Lowest level of a quantum-well structure with 350 meV barriers

In this cross-section the outer rectangles reach to infinity. The inner columns are 5, 5 and 8 nm wide, and the inner rows, from the top, 6 and 3 nm high.

  1   [2]   3    4    5
 [6]  [7]  [8]   9   10
[11] [12] [13] [14] [15]
 16  [17]  18  [19]  20

Brackets mark the well material, with V = 0 and effective mass m = 0.067. Elsewhere V = 350 meV and m = 0.1. Bound the lowest level E of −∇·c∇ + V in the plane, where c = (38.1/m) meV·nm², and its binding energy below the continuum of the quantum wells. Then bound the probabilities of some well-occupied rectangles.

Bounds, including those on the binding energy and probabilities, are rounded outwards (lower ones down, upper ones up). Gaps, binding energies and the probabilities' ranges come from the printed bounds.

In meV and nm, c = 568.7 in the well and 381.0 outside. Motion along any one column or row costs at least that line's one-dimensional lowest level ε.

line | well widths | ε ≥
column 1, 6, 11, 16 | 9 nm | 38.2
column 2, 7, 12, 17 | unbounded | 0
column 3, 8, 13, 18 | 9 nm | 38.2
column 4, 9, 14, 19 | unbounded | 0
column 5, 10, 15, 20 | 3 nm | 147.6
row 1, 2, 3, 4, 5 | 5 nm | 84.8
row 6, 7, 8, 9, 10 | unbounded | 0
row 11, 12, 13, 14, 15 | unbounded | 0
row 16, 17, 18, 19, 20 | 5 nm and 8 nm | 45.3

The outermost lines put the continuum's edge between 38.2187 and 38.2188. With ε as the potential along the other axis, and the smaller c throughout, the adiabatic bound is E ≥ 18.9 by columns and 18.2 by rows. Hard walls around a 9 nm strip give E ≤ 568.7×π²/81 ≤ 69.3, too high to show binding.

Hersch's method gives each shared border its own number p, and adds p∫ψ² over that border to the energy on one side and −p∫ψ² on the other, which changes nothing in total. Each rectangle then separates into intervals with these Robin coefficients at their ends (c∂ψ/∂n + pψ = 0), and E is at least the lowest rectangle's level. The table gives each interval's two coefficients and its ground state, with rounded constants and coordinates measured within the rectangle, and adds up the exact levels, each rounded down.

rectangle | x ends: ground state | y ends: ground state | level ≥
1 | (open, −130): exp(0.341x) | (−320, open): exp(−0.840y) | 350 − 44.4 − 268.8 = 36.8
2 | (130, 250): cos(0.315x − 0.63) | (−110, open): exp(−0.193y) | 56.5 − 21.3 = 35.2
3 | (−250, 230): cosh(0.656(5−x) + 1.6) | (−235, open): exp(−0.617y) | 350 − 164.1 − 145.0 = 40.9
4 | (−230, 235): sinh(0.604(8−x) + 2.3) | (−255, open): exp(−0.669y) | 350 − 138.9 − 170.7 = 40.4
5 | (−235, open): exp(−0.617x) | (−250, open): exp(−0.656y) | 350 − 145.0 − 164.1 = 40.9
6 | (open, −25): exp(0.0440x) | (55, 320): sin(0.252(6−y) + 0.42) | −1.1 + 36.2 = 35.1
7 | (25, 65): cos(0.169x − 0.25) | (30, 110): cos(0.183y − 0.28) | 16.3 + 18.9 = 35.2
8 | (−65, 310): sin(0.117(5−x) + 0.21) | (30, 235): sin(0.220(6−y) + 0.49) | 7.8 + 27.4 = 35.2
9 | (−310, 0): cosh(0.814(8−x)) | (−155, 255): sinh(0.405(6−y) + 0.70) | 350 − 252.3 − 62.6 = 35.1
10 | (0, open): 1 | (−345, 250): cosh(0.906(6−y) + 0.92) | 350 − 312.5 = 37.5
11 | (open, −30): exp(0.0528x) | (315, −55): sin(0.259y + 0.44) | −1.6 + 38.0 = 36.4
12 | (30, 70): cos(0.178x − 0.29) | (110, −30): cos(0.179y − 0.82) | 18.0 + 18.2 = 36.2
13 | (−70, 115): sinh(0.0896(5−x) + 0.48) | (235, −30): sin(0.267y + 0.57) | −4.6 + 40.6 = 36.0
14 | (−115, 175): sinh(0.199(8−x) + 0.77) | (50, 155): cos(0.323y − 0.27) | −22.5 + 59.1 = 36.6
15 | (−175, open): exp(−0.308x) | (45, 345): sin(0.396(3−y) + 0.58) | −53.9 + 89.3 = 35.4
16 | (open, −135): exp(0.354x) | (open, −315): exp(0.827y) | 350 − 47.9 − 260.5 = 41.6
17 | (135, 245): cos(0.316x − 0.64) | (open, −110): exp(0.193y) | 56.8 − 21.3 = 35.5
18 | (−245, −215): cosh(0.664(5−x) − 1.3) | (open, −235): exp(0.617y) | 350 − 168.1 − 145.0 = 36.9
19 | (215, 340): sin(0.264(8−x) + 0.42) | (open, −50): exp(0.0879y) | 39.7 − 4.4 = 35.3
20 | (−340, open): exp(−0.892x) | (open, −45): exp(0.118y) | 350 − 303.5 − 5.4 = 41.1

Hence E ≥ 35.1, set by rectangles 6 and 9. Subdividing tightens this. Each row below uses the optimal p on its grid for the lower bound, and Rayleigh–Ritz with piecewise biquadratic functions for the upper one. Those end in exponential tails.

parts per inner side | per open side | numbers p | lower | upper | gap/binding | time
1 | 1 | 31 | 35.61 | 47.42 | 1487% | 8 ms
2 | 2 | 142 | 37.09 | 38.14 | 132% | 30 ms
4 | 4 | 604 | 37.32 | 37.48 | 20% | 90 ms
8 | 8 | 2488 | 37.397 | 37.428 | 3.9% | 0.4 s
16 | 17 | 10676 | 37.4172 | 37.4246 | 0.93% | 2.6 s

It binds by 0.7941 to 0.8016 meV (the table divides by the first), where the adiabatic bound allows 19.4 and the certificate 3.2.

Add a potential ±v where the ground state has probability P. As a trial state it gives E(±v) ≤ E ± vP, so with E ≤ 37.4246, Hersch's lower bounds on E(+v) and E(−v) confine P.

place | v | E(+v) ≥ | E(−v) ≥ | proved range of P | best trial state
6 | 1 | 37.8513 | 36.9118 | 42.6% to 51.3% | 47.2%
11 | 2 | 37.7185 | 37.0571 | 14.6% to 18.4% | 16.6%
7 | 2 | 37.6845 | 37.0651 | 12.9% to 18.0% | 15.4%
12 | 5 | 37.6837 | 37.0571 | 5.1% to 7.4% | 6.2%
the barrier | 5 | 37.5330 | 37.2588 | 2.1% to 3.4% | 2.7%